The spinless Salpeter equation for a particle of mass 1 in a Woods–Saxon well

In the continuum in three dimensions (ħ = c = 1), H = √(p² + 1) + V(r), with V = −0.8/(1 + e^(r − 10)). Bound the lowest level E for ℓ = 0, 1 and 3. Gaps are relative to the binding energy below 1.

Bounds are rounded outwards (lower ones down, upper ones up). Gaps come from the printed numbers.

Two local substitutes for the root give lower bounds. One is Herbst's inequality, which in the sector ℓ is |p| ≥ C/r with C = 2Γ(ℓ/2 + 1)²/Γ(ℓ/2 + ½)². It's applied after √(p² + 1) ≥ s|p| + √(1 − s²) for any s in [0, 1]. The other uses that the square root is operator monotone: for any φ(r), 1 + p² ≥ M = 1 + φ′ + (2ℓ + 2)φ/r − φ², so H ≥ V + √M if M ≥ 0. From above, the root lies below each tangent (1 + p² + μ²)/(2μ), which gives a Schrödinger operator, and Ritz's method can take it exactly in momentum space. All bounds are proved in interval arithmetic. Brackets show the gap to the best bound on the other side.

For ℓ = 0, where the binding energy is about 0.739 (uncertified):
- With C = 2/π and s = 0.14, V + 0.14C/r ≥ −0.7771, with its minimum at r ≈ 4.7, and the mass adds about 0.9902, so E ≥ 0.213 (6.5%).
- φ = 0.9r/√(400 + r²) gives M = 1 + 2.7/√(400 + r²) − 0.81r²/(400 + r²) − 0.9r²/(400 + r²)^(3/2) and E ≥ 0.243 (2.5%), tightest at r ≈ 5.7.
- φ = 2.4r/√(400 + r²) − 1.75r/(20 + r) gives M = 1 + 7.2/√(400 + r²) − 5.25/(20 + r) − 5.76r²/(400 + r²) + 8.4r²/((20 + r)√(400 + r²)) + 1.75r/(20 + r)² − 3.0625r²/(20 + r)² − 2.4r²/(400 + r²)^(3/2) and E ≥ 0.247 (1.9%), tightest at r ≈ 0 and 6.0.
- The best φ solves a Klein–Gordon problem: a validated node count shows 1 + p² ≥ max(0.26117 − V, 0)², so E ≥ 0.26117 (0.030%).
- The nonrelativistic tangent μ = 1 adds 1 to the level of p²/2 + V, at most −0.737052, so E ≤ 0.26295 (0.24%).
- The tangent μ = 1.047 adds about 1.001055 to the level of p²/2.094 + V, at most −0.739205, so E ≤ 0.26185 (0.092%).
- The radial function e^(−0.37r) has ⟨V⟩ ≈ −0.771685 and ⟨p²⟩ = 0.1369, so Jensen's inequality would put its kinetic term below 1.066256. Its momentum density, ∝ p²/(p² + 0.1369)⁴, gives about 1.062510, so E ≤ 0.29083 (4.0%).
- Polynomials of 4, 6 and 8 terms times e^(−1.2r) give E ≤ 0.27431, 0.26227 and 0.26139 (1.8 s).
So 0.26117 ≤ E ≤ 0.26139, a gap of 0.030%.

For ℓ = 1, where the binding energy is about 0.682 (uncertified):
- With C = π/2 and s = 0.27, V + 0.27C/r ≥ −0.7151, with its minimum at r ≈ 5.9, and the mass adds about 0.9629, so E ≥ 0.247 (10%).
- φ = 25r/(400 + r²) gives M = 1 + 125/(400 + r²) − 675r²/(400 + r²)² and E ≥ 0.289 (4.3%), tightest at r ≈ 6.4.
- φ = 56r/(400 + r²) − 9.7r/(100 + r²) gives M = 1 − 48.5/(100 + r²) + 280/(400 + r²) − 74.69r²/(100 + r²)² + 1086.4r²/((100 + r²)(400 + r²)) − 3248r²/(400 + r²)² and E ≥ 0.302 (2.3%), tightest at r ≈ 0 and 6.3.
- The best φ gives E ≥ 0.31761 (0.056%).
- The nonrelativistic tangent μ = 1 adds 1 to the level of p²/2 + V, at most −0.676951, so E ≤ 0.32305 (0.80%).
- The tangent μ = 1.091 adds about 1.003795 to the level of p²/2.182 + V, at most −0.684836, so E ≤ 0.31896 (0.20%).
- The radial function r e^(−0.49r) has ⟨V⟩ ≈ −0.755110 and ⟨p²⟩ = 0.2401, so Jensen's inequality would put its kinetic term below 1.113598. Its momentum density, ∝ p⁴/(p² + 0.2401)⁶, gives about 1.108671, so E ≤ 0.35357 (5.3%).
- Polynomials of 4, 6 and 8 terms times r e^(−r) give E ≤ 0.32239, 0.31852 and 0.31799 (1.4 s).
So 0.31761 ≤ E ≤ 0.31799, a gap of 0.056%.

For ℓ = 3, where the binding energy is about 0.545 (uncertified):
- With C = 9π/8 and s = 0.46, V + 0.46C/r ≥ −0.53, with its minimum at r ≈ 6.9, and the mass adds about 0.8879, so E ≥ 0.357 (18%).
- φ = 37r/(400 + r²) gives M = 1 + 333/(400 + r²) − 1443r²/(400 + r²)² and E ≥ 0.416 (7.2%), tightest at r ≈ 7.2.
- φ = 64r/(400 + r²) − 0.51r/√(25 + r²) gives M = 1 − 4.59/√(25 + r²) − 0.2601r²/(25 + r²) + 576/(400 + r²) + 0.51r²/(25 + r²)^(3/2) + 65.28r²/((400 + r²)√(25 + r²)) − 4224r²/(400 + r²)² and E ≥ 0.427 (5.2%), tightest at r ≈ 7.3.
- The best φ gives E ≥ 0.45471 (0.11%).
- The nonrelativistic tangent μ = 1 adds 1 to the level of p²/2 + V, at most −0.523338, so E ≤ 0.47667 (4.0%).
- The tangent μ = 1.2 adds about 1.016667 to the level of p²/2.4 + V, at most −0.559102, so E ≤ 0.45757 (0.52%).
- The radial function r³ e^(−0.7r) has ⟨V⟩ ≈ −0.717325 and ⟨p²⟩ = 0.49, so Jensen's inequality would put its kinetic term below 1.220656. Its momentum density, ∝ p⁸/(p² + 0.49)¹⁰, gives about 1.213024, so E ≤ 0.49570 (7.5%).
- Polynomials of 4, 6 and 8 terms times r³ e^(−r) give E ≤ 0.45963, 0.45604 and 0.45532 (1.3 s).
So 0.45471 ≤ E ≤ 0.45532, a gap of 0.11%.

The step from ℓ = 0 to ℓ = 1 is therefore between 0.05622 and 0.05682.